The Neumann gap of a polyomino of 21 squares

· · · A · · ·
· · · B C · ·
· · D E F G ·
H I J K L M N
O P Q R S · T
U · · · · · ·

With ∂ψ/∂n = 0 on the boundary of these 21 unit squares, the continuum −∇² has λ₁ = 0. Bound λ₂. Does the Payne–Weinberger bound for convex regions survive?

Bounds are rounded outwards (lower ones down, upper ones up). Widths come from the printed bounds.

Let m be the mean of ψ on a square. Over adjacent pairs, Σ(m − m′)² ≤ ∫|∇ψ|², and the variance within the squares is at most ∫|∇ψ|²/π². Adding the variances between and within them gives 1/λ₂ ≤ 1/a + 1/π², where a is the gap of the squares' graph Laplacian.

Dropping CF, DJ, FL, GM, HO, IP, JQ and LS leaves a tree. Join every pair of squares by its path. By Cauchy–Schwarz, 21/a is at most the largest total length of the paths through one link.

link | smaller side | sizes | each side's summed distances to it | total length
EK | ABCDEFG | 7, 14 | 9, 33 | 7×14 + 14×9 + 7×33 = 455
KR | OPQRSU | 6, 15 | 11, 32 | 6×15 + 15×11 + 6×32 = 447
QR | OPQU | 4, 17 | 6, 48 | 4×17 + 17×6 + 4×48 = 362
KL | LMNT | 4, 17 | 6, 39 | 4×17 + 17×6 + 4×39 = 326
PQ | OPU | 3, 18 | 3, 65 | 3×18 + 18×3 + 3×65 = 303
LM | MNT | 3, 18 | 3, 56 | 3×18 + 18×3 + 3×56 = 276
BE | ABC | 3, 18 | 2, 51 | 3×18 + 18×2 + 3×51 = 243
JK | HIJ | 3, 18 | 3, 43 | 3×18 + 18×3 + 3×43 = 237
OP | OU | 2, 19 | 1, 83 | 2×19 + 19×1 + 2×83 = 223
MN | NT | 2, 19 | 1, 74 | 2×19 + 19×1 + 2×74 = 205
IJ | HI | 2, 19 | 1, 61 | 2×19 + 19×1 + 2×61 = 179
EF | FG | 2, 19 | 1, 53 | 2×19 + 19×1 + 2×53 = 163
OU | U | 1, 20 | 0, 102 | 20 + 102 = 122
NT | T | 1, 20 | 0, 93 | 20 + 93 = 113
HI | H | 1, 20 | 0, 80 | 20 + 80 = 100
FG | G | 1, 20 | 0, 72 | 20 + 72 = 92
AB | A | 1, 20 | 0, 70 | 20 + 70 = 90
BC | C | 1, 20 | 0, 70 | 20 + 70 = 90
RS | S | 1, 20 | 0, 57 | 20 + 57 = 77
DE | D | 1, 20 | 0, 55 | 20 + 55 = 75

So a ≥ 3/65 and λ₂ ≥ 0.0459. The full Laplacian has the diagonal (1, 3, 2, 2, 4, 4, 2, 2, 3, 4, 4, 4, 3, 2, 3, 3, 3, 3, 2, 1, 1). With 0.16 taken off it, the pivots are 0.840, 1.65, 1.23, 1.84, 2.39, 2.10, 1.36, 1.84, 2.30, 2.66, 2.48, 2.26, 1.03, 0.873, 2.12, 1.42, 0.451, −8.73, 3.95, 0.192, 0.0020. Only R's is negative, so a > 0.16 and λ₂ ≥ 0.157. From above, try a bilinear ψ with these corner values:

  ·   ·   ·  −9  −9   ·   ·   ·
  ·   ·   ·  −8  −8  −9   ·   ·
  ·   ·   2  −3  −7 −10 −12   ·
 19  17   7   1  −5 −10 −14 −18
 20  18  11   4  −3  −8 −17 −19
 23  20  12   5  −2  −4 −20 −20
 24  24   ·   ·   ·   ·   ·   ·

Summed from A to U, ∫|∇ψ|² = (6 + 94 + 28 + 304 + 208 + 106 + 64 + 30 + 480 + 328 + 292 + 174 + 280 + 82 + 76 + 352 + 300 + 300 + 120 + 34 + 60)/6 = 1859/3, ∫ψ² = (2604 + 1564 + 2614 + 262 + 544 + 2356 + 4792 + 12336 + 6558 + 1354 + 166 + 1608 + 5536 + 10444 + 14800 + 8548 + 2454 + 186 + 708 + 13012 + 18660)/36 = 55553/18 and ∫ψ = 1/4. Without its mean, ψ gives λ₂ ≤ 0.201. On triangles of diameter h, Crouzeix–Raviart elements with Liu's correction, and conforming linear ones, give these lower and upper bounds:

h | edges | lower | upper | width/upper | time
1 | 140 | 0.170 | 0.201 | 15% | 9 ms
1/2 | 532 | 0.178 | 0.191 | 6.8% | 20 ms
1/4 | 2072 | 0.1820 | 0.1866 | 2.5% | 40 ms
1/8 | 8176 | 0.1834 | 0.1852 | 0.97% | 0.3 s (also bounding λ₃ to λ₆)

The farthest corners are 7 apart across and 3 in height. For a convex region, Payne and Weinberger would give λ₂ ≥ π²/58 = 0.170. Here it happens to hold, since λ₂ ≥ 0.1834.